Ising model on the lattice of corner-sharing octahedra, with J₁, J₂, J₂′, J₃, J₄ and h

The infinite lattice of corner-sharing octahedra consists of the integer points (x, y, z) with exactly one odd coordinate, with metric R² = x² + y² + z². Each site has a spin σ = ±1, and H = Σ J σᵢσⱼ − Σ h σᵢ, counting each pair once, with couplings labelled by symmetry class.

class | R² | example | pairs per site
1 | 2 | (1,0,0) to (0,1,0) | 4
2 | 4 | (0,1,0) to (2,1,0), ends share 2 class-1 neighbours | 2
2′ | 4 | (−1,0,0) to (1,0,0), ends share 4 class-1 neighbours | 1
3 | 6 | (2,1,0) to (0,0,1) | 8
4 | 8 | (−1,0,0) to (1,2,0), a site at its midpoint | 4

Bound the ground-state energy per site, E₀, for (J₁, J₂, J₂′, J₃, J₄, h) = (−5, 1, −3, 2, 1, 17), (8, −6, 3, 4, 5, 82), (−8, 6, 5, 8, −4, 10), (3, 1, 1, −1, 1, 26), (−8, 4, 3, 8, 4, 1) and (5, 1, 5, 3, 2, 99).

With spatial averages M = ⟨σ⟩ and C = ⟨σᵢσⱼ⟩, the energy per site is E = 4J₁C₁ + 2J₂C₂ + J₂′C₂′ + 8J₃C₃ + 4J₄C₄ − hM. An inequality that holds in every state of a small cluster can be averaged over all the cluster's symmetry images. That makes it a linear constraint on these moments in any configuration, periodic or not. Below, a, b, c, … are the values on a cluster's sites, in order, and brackets give the classes of their pairs. Each step adds a constraint that the last optimum violates, and minimizes E again. The steps were picked from a wider search, with the final certificate known.

For (−5, 1, −3, 2, 1, 17), E = −17M − 20C₁ + 2C₂ − 3C₂′ + 16C₃ + 4C₄. Term by term, E ≥ −62 at the moments (M, C₁, C₂, C₂′, C₃, C₄) = (1, 1, −1, 1, −1, −1).
On the pair a (2,1,0), b (0,0,1) [in class 3], L₁ = ⟨(1−a)(1−b)⟩ = 1 − 2M + C₃ ≥ 0. It was −2 at the last optimum; now linear programming gives E ≥ −45 at (0, 1, −1, 1, −1, −1).
On the triangle a (1,0,0), b (2,1,0), c (0,0,1) [ab, ac in class 1; bc in 3], ⟨(b+c−a)²⟩ = 3 − 4C₁ + 2C₃ ≥ 1, as the sum is odd, so L₂ = 1 − 2C₁ + C₃ ≥ 0. It was −2; now E ≥ −30 at (1, 1, −1, 1, 1, −1).
On (−1,0,0), (1,2,0) [in class 4], L₃ = ⟨(1−a)(1−b)⟩ = 1 − 2M + C₄ ≥ 0. It was −2; now E ≥ −25 at (0, 0, −1, 1, −1, −1).
On (1,2,0), (0,0,1), (2,1,2) [all pairs in class 3], (a+b+c)² ≥ 1 gives L₄ = 1 + 3C₃ ≥ 0. It was −2; now E ≥ −24 at (1/3, 1/3, −1, 1, −1/3, −1/3).
On (0,1,0), (2,1,0) [in class 2], L₅ = ⟨(1−a)(1−b)⟩ = 1 − 2M + C₂ ≥ 0. It was −2/3; now E ≥ −68/3 at (1/3, 1/3, −1/3, 1, −1/3, −1/3).
On the tetrahedron a (2,1,0), b (0,0,1), c (0,2,1), d (2,1,2) [ad, bc in 2; ab, ac, bd, cd in 3], ⟨(a+b+c+d−1)²⟩ = 5 − 8M + 4C₂ + 8C₃ ≥ 1, so L₆ = 1 − 2M + C₂ + 2C₃ ≥ 0. It was −2/3; now E ≥ −43/2 at (1/2, 1/2, 0, 1, 0, 0).
The certificate is E + 43/2 = (5/2)L₁ + 10L₂ + 4L₃ + (1/4)L₅ + (7/4)L₆ + 3(1 − C₂′), in which no term is negative. From above, a search of periodic cells suggests σ = −1 only at (1,0,0), (3,0,0), (0,1,0), (0,3,0), (0,0,1), (0,0,3), with periods (4,0,0), (0,4,0), (0,0,4) (24-site cell). Per cell 24 of 96, 24 of 48, 0 of 24, 96 of 192 and 48 of 96 pairs are antiparallel, which matches the optimum, so E₀ = −43/2.
Relative to the ordering energy (a uniformly random configuration’s energy minus this one’s), 43/2, the gap went 188%, 109%, 40%, 16%, 12%, 5.4%, 0, and dropping one constraint reopens it to 12% (L₁), 61% (L₂), 21% (L₃), 2.3% (L₅) or 5.4% (L₆). For general couplings the multipliers are (h − 4J₂ − 8J₄)/2 on L₁, −2J₁ on L₂, 4J₄ on L₃, (4J₂ + h − 4J₁ − 16J₃ − 8J₄)/4 on L₅, (4J₁ + 4J₂ + 16J₃ + 8J₄ − h)/4 on L₆ and −J₂′ on (1 − C₂′). Varying h alone, the proof holds for 16 ≤ h ≤ 24. Above 24 the structure is beaten by σ = +1 everywhere, with moments (1, 1, 1, 1, 1, 1).

For (8, −6, 3, 4, 5, 82), E = −82M + 32C₁ − 12C₂ + 3C₂′ + 32C₃ + 20C₄. With L₁ to L₆, E ≥ −275/3 at (1/3, −1, 1, −1, −1/3, −1/3).
On (1,0,0), (0,1,0), (0,0,1) [all pairs in class 1], (a+b+c)² ≥ 1 gives L₇ = 1 + 3C₁ ≥ 0. It was −2; now E ≥ −211/3 at (1/3, −1/3, 1, −1, −1/3, −1/3).
On (−1,0,0), (1,0,0) [in class 2′], L₈ = ⟨(1−a)(1−b)⟩ = 1 − 2M + C₂′ ≥ 0. It was −2/3; now E ≥ −205/3 at (1/3, −1/3, 1, −1/3, −1/3, −1/3).
On a (0,−1,0), b (1,0,0), c (2,1,0), d (0,0,1) [ab, ad, bc, bd in 1; cd in 3; ac in 4], ⟨(a+b+c+d−1)²⟩ = 5 − 8M + 8C₁ + 2C₃ + 2C₄ ≥ 1, so L₉ = 2 − 4M + 4C₁ + C₃ + C₄ ≥ 0. It was −4/3; now E ≥ −173/3 at (1/3, 0, 1, −1/3, −1/3, −1/3).
On the rectangle a (0,0,−1), b (0,−1,0), c (2,1,0), d (2,0,1) [ab, cd in 1; ac, bd in 3; ad, bc in 4], ⟨(a+b+c+d−1)²⟩ = 5 − 8M + 4C₁ + 4C₃ + 4C₄ ≥ 1, so L₁₀ = 1 − 2M + C₁ + C₃ + C₄ ≥ 0. It was −1/3; now E ≥ −53 at (1/2, 0, 1, 0, 0, 0).
On a (2,0,−1), b (0,−1,0), c (1,0,0), d (0,1,0), e (2,0,1) [ac, bc, cd, ce in 1; ae, bd in 2′; ab, ad, be, de in 3], ⟨(a+b+c+d+e−2)²⟩ = 9 − 20M + 8C₁ + 4C₂′ + 8C₃ ≥ 1, so L₁₁ = 2 − 5M + 2C₁ + C₂′ + 2C₃ ≥ 0. It was −1/2; now E ≥ −103/2 at (1/2, 0, 1, 1/2, 0, 0).
On (−1,0,0), (1,0,0), (1,2,0) [bc in 2; ab in 2′; ac in 4], (a−b+c)² ≥ 1 gives L₁₂ = 1 − C₂ − C₂′ + C₄ ≥ 0. It was −1/2; now E ≥ −47 at (1/3, −1/9, 1, −1/3, 1/9, −1/3).
The certificate is E + 47 = 3L₃ + 8L₁₀ + 12L₁₁ + 9L₁₂ + 3(1 − C₂). Take σ = −1 only at (0,1,0), (0,0,1), (0,2,1), (0,1,2), with periods (2,0,0), (0,4,0), (0,0,4) (12-site cell). Per cell 24 of 48, 0 of 24, 8 of 12, 48 of 96 and 32 of 48 pairs are antiparallel, and the moments are (1/3, 0, 1, −1/3, 0, −1/3), so E₀ = −47.
Relative to the ordering energy, 47, the gap went 95%, 50%, 45%, 23%, 13%, 9.6%, 0, and dropping one constraint reopens it to 8.5% (L₁₀), 13% (L₁₁) or 9.6% (L₁₂). Dropping just L₃ costs nothing. The simpler choice of σ = −1 only where 3y + z ≡ 1 mod 6 (9-site cell) has moments (5/9, 1/9, 7/9, 5/9, 1/9, 1/3), so the certificate's nonzero terms are L₃ = 2/9, L₁₀ = 4/9, L₁₁ = 2/9 and 1 − C₂ = 2/9, and it lies 3·(2/9) + 8·(4/9) + 12·(2/9) + 3·(2/9) = 68/9 above the lower bound.

For (−8, 6, 5, 8, −4, 10), E = −10M − 32C₁ + 12C₂ + 5C₂′ + 64C₃ − 16C₄. With L₁ to L₁₂, E ≥ −185/3 at (−1/3, 1/3, −1, −1, −1/3, 1).
On (−1,0,0), (1,2,0), (0,0,1) [ac in 1; bc in 3; ab in 4], (b+c−a)² ≥ 1 gives L₁₃ = 1 − C₁ + C₃ − C₄ ≥ 0. It was −2/3; now E ≥ −51 at (−1/3, 1/3, −1, −1, −1/3, 1/3).
On (1,2,0), (0,0,1), (2,0,1) [bc in 2; ab, ac in 3], (a+b+c)² ≥ 1 gives L₁₄ = 1 + C₂ + 2C₃ ≥ 0. It was −2/3; now E ≥ −139/3 at (0, 1/3, −1/3, −1, −1/3, 1/3).
On (−1,0,0), (1,0,0), (0,1,0) [ac, bc in 1; ab in 2′], (a+b−c)² ≥ 1 gives L₁₅ = 1 − 2C₁ + C₂′ ≥ 0. It was −2/3; now E ≥ −43 at (0, 1/3, −1/3, −1/3, −1/3, 1/3).
On the sites of L₁₁, ⟨(a+b−c+d+e)²⟩ = 5 − 8C₁ + 4C₂′ + 8C₃ ≥ 1, so L₁₆ = 1 − 2C₁ + C₂′ + 2C₃ ≥ 0. It was −2/3; now E ≥ −119/3 at (0, 1/3, −1/3, 1/3, −1/3, 1/3).
The certificate is E + 119/3 = 3L₂ + (11/3)L₄ + 5L₆ + 16L₁₃ + 7L₁₄ + 5L₁₆. Take σ = −1 only at (1,0,0), (0,1,0), (0,0,1), (1,0,2), (0,3,2), (0,0,3), with periods (2,0,2), (2,0,−2), (0,4,0) (12-site cell). Per cell 16 of 48, 16 of 24, 4 of 12, 64 of 96 and 16 of 48 pairs are antiparallel, which matches the optimum, so E₀ = −119/3.
Relative to the ordering energy, 119/3, the gap went 55%, 29%, 17%, 8.4%, 0, and dropping one constraint reopens it to 5.0% (L₂), 13% (L₄), 8.4% (L₆), 27% (L₁₃), 12% (L₁₄) or 8.4% (L₁₆). As M = −(1/2)L₆ + (1/2)L₁₄, any configuration within ε of E₀ has −(1/10)ε ≤ M ≤ (1/14)ε.

For (3, 1, 1, −1, 1, 26), E = −26M + 12C₁ + 2C₂ + C₂′ − 8C₃ + 4C₄. With L₁ to L₁₆, E ≥ −27 at (1, 0, 1, 1, 1, 1).
On (1,0,0), (0,1,0) [in class 1], L₁₇ = ⟨(1−a)(1−b)⟩ = 1 − 2M + C₁ ≥ 0. It was −1; now E ≥ −23 at (1/3, −1/3, −1/3, −1/3, 1, −1/3).
On (0,−1,0), (2,1,0), (1,0,2) [ac, bc in 3; ab in 4], (a+b−c)² ≥ 1 gives L₁₈ = 1 − 2C₃ + C₄ ≥ 0. It was −4/3; now E ≥ −53/3 at (1/3, −1/3, −1/3, −1/3, 1, 1).
On (−1,0,0), (1,0,0), (0,2,1) [ab in 2′; ac, bc in 3], (a+b−c)² ≥ 1 gives L₁₉ = 1 + C₂′ − 2C₃ ≥ 0. It was −4/3; now E ≥ −121/7 at (3/7, −1/7, −1/7, −1/7, 3/7, −1/7).
On the square a (1,0,0), b (0,1,0), c (2,1,0), d (1,2,0) [ab, ac, bd, cd in 1; ad, bc in 2], ⟨(a+b+c+d−1)²⟩ = 5 − 8M + 8C₁ + 4C₂ ≥ 1, so L₂₀ = 1 − 2M + 2C₁ + C₂ ≥ 0. It was −2/7; now E ≥ −17 at (1/2, 0, 0, 0, 1/2, 0).
On a (0,0,−1), b (0,2,−1), c (2,1,0), d (1,2,0), e (0,0,1), f (2,0,1), add these lines, whose means follow the arrows:
  −(a + b + e + f) → −4M
  cd → C₁
  ab + ef → 2C₂
  ae → C₂′
  −(ac + ad + bc + ce + de + df) → −6C₃
  af + be → 2C₄
Over 2⁶ states the least sum is −4, so L₂₁ = 4 − 4M + C₁ + 2C₂ + C₂′ − 6C₃ + 2C₄ ≥ 0. It was −1; now E ≥ −113/7 at (3/7, −1/7, 1/7, 3/7, 3/7, −1/7).
On a (0,−1,0), b (1,0,0), c (2,1,0), d (1,0,2) [ab, bc in 1; bd in 2; ad, cd in 3; ac in 4], ⟨(a+b+c−d−1)²⟩ = 5 − 4M + 4C₁ − 2C₂ − 4C₃ + 2C₄ ≥ 1, so L₂₂ = 2 − 2M + 2C₁ − C₂ − 2C₃ + C₄ ≥ 0. It was −2/7; now E ≥ −16 at (1/2, 0, 0, 1, 1/2, 0).
The certificate is E + 16 = L₃ + 9L₁₇ + (1/2)L₁₈ + (1/2)L₂₀ + L₂₁ + (1/2)L₂₂. Take σ = −1 only at (2,1,0), (2,3,0), (0,0,1), (1,2,2), (3,2,2), (0,0,3), with periods (4,0,0), (0,4,0), (0,0,4) (24-site cell). Per cell 48 of 96, 24 of 48, 0 of 24, 48 of 192 and 48 of 96 pairs are antiparallel, which matches the optimum, so E₀ = −16.
Relative to the ordering energy, 16, the gap went 69%, 44%, 10%, 8.0%, 6.3%, 0.89%, 0, and dropping one constraint reopens it to 2.1% (L₃), 12% (L₁₇), 0.89% (L₂₀), 6.3% (L₂₁) or 0.89% (L₂₂). Dropping just L₁₈ costs nothing. For general couplings the multipliers are J₂′ + 4J₃ + 4J₄ on L₃, h − 4J₁ − 5J₂′ − 8J₃ − 8J₄ on L₁₇, (4J₂ + h − 8J₁ − 20J₂′ − 24J₃ − 8J₄)/4 on L₁₈, (8J₁ + 4J₂ + 8J₃ + 8J₄ − h)/4 on L₂₀, J₂′ on L₂₁ and (8J₁ − 4J₂ + 8J₂′ + 8J₃ + 8J₄ − h)/4 on L₂₂. Varying h alone, the proof holds for 24 ≤ h ≤ 28. Above 28 the structure is beaten by σ = +1 everywhere, with moments (1, 1, 1, 1, 1, 1).

For (−8, 4, 3, 8, 4, 1), E = −M − 32C₁ + 8C₂ + 3C₂′ + 64C₃ + 16C₄. With L₁ to L₂₂, E ≥ −149/3 at (0, 1/3, −1/3, 1/3, −1/3, −1).
On the sites of L₁₈, (a+b+c)² ≥ 1 gives L₂₃ = 1 + 2C₃ + C₄ ≥ 0. It was −2/3; now E ≥ −40 at (0, 1/2, −1, 0, 0, −1).
On (1,0,0), (0,1,0), (2,1,0) [ab, ac in 1; bc in 2], (b+c−a)² ≥ 1 gives L₂₄ = 1 − 2C₁ + C₂ ≥ 0. It was −1; now E ≥ −39 at (0, 1/3, −1/3, 1/3, −1/3, −1/3).
On a (0,0,−1), b (2,0,−1), c (0,−1,0), d (2,−1,0), e (1,0,0), f (0,1,0), g (2,1,0), k (0,0,1), l (2,0,1) [ac, ae, af, bd, be, bg, ce, ck, de, dl, ef, eg, ek, el, fk, gl in 1; ab, cd, fg, kl in 2; ak, bl, cf, dg in 2′; ad, ag, bc, bf, cl, dk, fl, gk in 3; al, bk, cg, df in 4], ⟨(a+b+c+d−3e+f+g+k+l)²⟩ = 17 − 32C₁ + 8C₂ + 8C₂′ + 16C₃ + 8C₄ ≥ 1, so L₂₅ = 2 − 4C₁ + C₂ + C₂′ + 2C₃ + C₄ ≥ 0. It was −1/3; now E ≥ −38 at (0, 1/3, −1/3, 2/3, −1/3, −1/3).
The certificate is E + 38 = (11/2)L₂ + (17/2)L₄ + (1/2)L₆ + 13L₂₃ + (9/2)L₂₄ + 3L₂₅. Take σ = −1 only at (1,0,−2), (0,0,−1), (1,0,0), (3,0,0), (0,1,0), (0,3,0), (0,0,1), (0,2,1), (0,1,2), (1,2,2), (0,3,2), (0,2,3), with periods (4,0,0), (0,4,0), (2,2,4) (24-site cell). Per cell 32 of 96, 32 of 48, 4 of 24, 128 of 192 and 64 of 96 pairs are antiparallel, which matches the optimum, so E₀ = −38.
Relative to the ordering energy, 38, the gap went 31%, 5.3%, 2.6%, 0, and dropping one constraint reopens it to 2.4% (L₂), 2.1% (L₄), 0.88% (L₆), 9.3% (L₂₃) or 2.6% (L₂₅). Dropping just L₂₄ costs nothing. The simpler choice of σ = −1 only at (1,0,0), (0,1,0), (0,3,0), (0,0,1), (1,0,2), (0,0,3), with periods (2,0,2), (2,0,−2), (0,4,0) (12-site cell) has moments (0, 1/3, −1/3, 1, −1/3, −1/3), so the certificate's nonzero term is L₂₅ = 1/3, and it lies 3·(1/3) = 1 above the lower bound.

For (5, 1, 5, 3, 2, 99), E = −99M + 20C₁ + 2C₂ + 5C₂′ + 24C₃ + 8C₄. With L₁ to L₂₅, E ≥ −238/5 at (3/5, 1/5, 1/5, 1/5, 1/5, 1/5).
On the regular octahedron a (0,0,−1), b (0,−1,0), c (−1,0,0), d (1,0,0), e (0,1,0), f (0,0,1) [ab, ac, ad, ae, bc, bd, bf, ce, cf, de, df, ef in 1; af, be, cd in 2′], ⟨(a+b+c+d+e+f−3)²⟩ = 15 − 36M + 24C₁ + 6C₂′ ≥ 1, so L₂₆ = 7 − 18M + 12C₁ + 3C₂′ ≥ 0. It was −4/5; now E ≥ −139/3 at (2/3, 1/3, 1/3, 1/3, 1/3, 1/3).
On the sites of L₂₅, ⟨(a+b+c+d+e+f+g+k+l−6)²⟩ = 45 − 108M + 32C₁ + 8C₂ + 8C₂′ + 16C₃ + 8C₄ ≥ 1, so L₂₇ = 11 − 27M + 8C₁ + 2C₂ + 2C₂′ + 4C₃ + 2C₄ ≥ 0. It was −1; now E ≥ −136/3 at (2/3, 1/3, 5/6, 1/3, 1/3, 1/3).
The certificate is E + 136/3 = 20L₁ + 6L₃ + (1/2)L₈ + 2L₁₇ + (5/6)L₂₆ + L₂₇. Take σ = −1 only at (0,3,0), (0,−2,1), (0,0,1), (0,3,2), with periods (2,0,0), (0,4,4), (0,4,−4) (24-site cell). Per cell 32 of 96, 4 of 48, 8 of 24, 64 of 192 and 32 of 96 pairs are antiparallel, which matches the optimum, so E₀ = −136/3.
Relative to the ordering energy, 136/3, the gap went 5.0%, 2.2%, 0, and dropping one constraint reopens it to 13% (L₁), 1.9% (L₃), 0.49% (L₈), 0.21% (L₁₇), 1.5% (L₂₆) or 2.2% (L₂₇). As M = 2/3 − (1/4)L₈ − L₁₇ + (1/12)L₂₆, any configuration within ε of E₀ has 2/3 − (1/2)ε ≤ M ≤ 2/3 + (1/10)ε.

The searches whose results were kept took 2 s.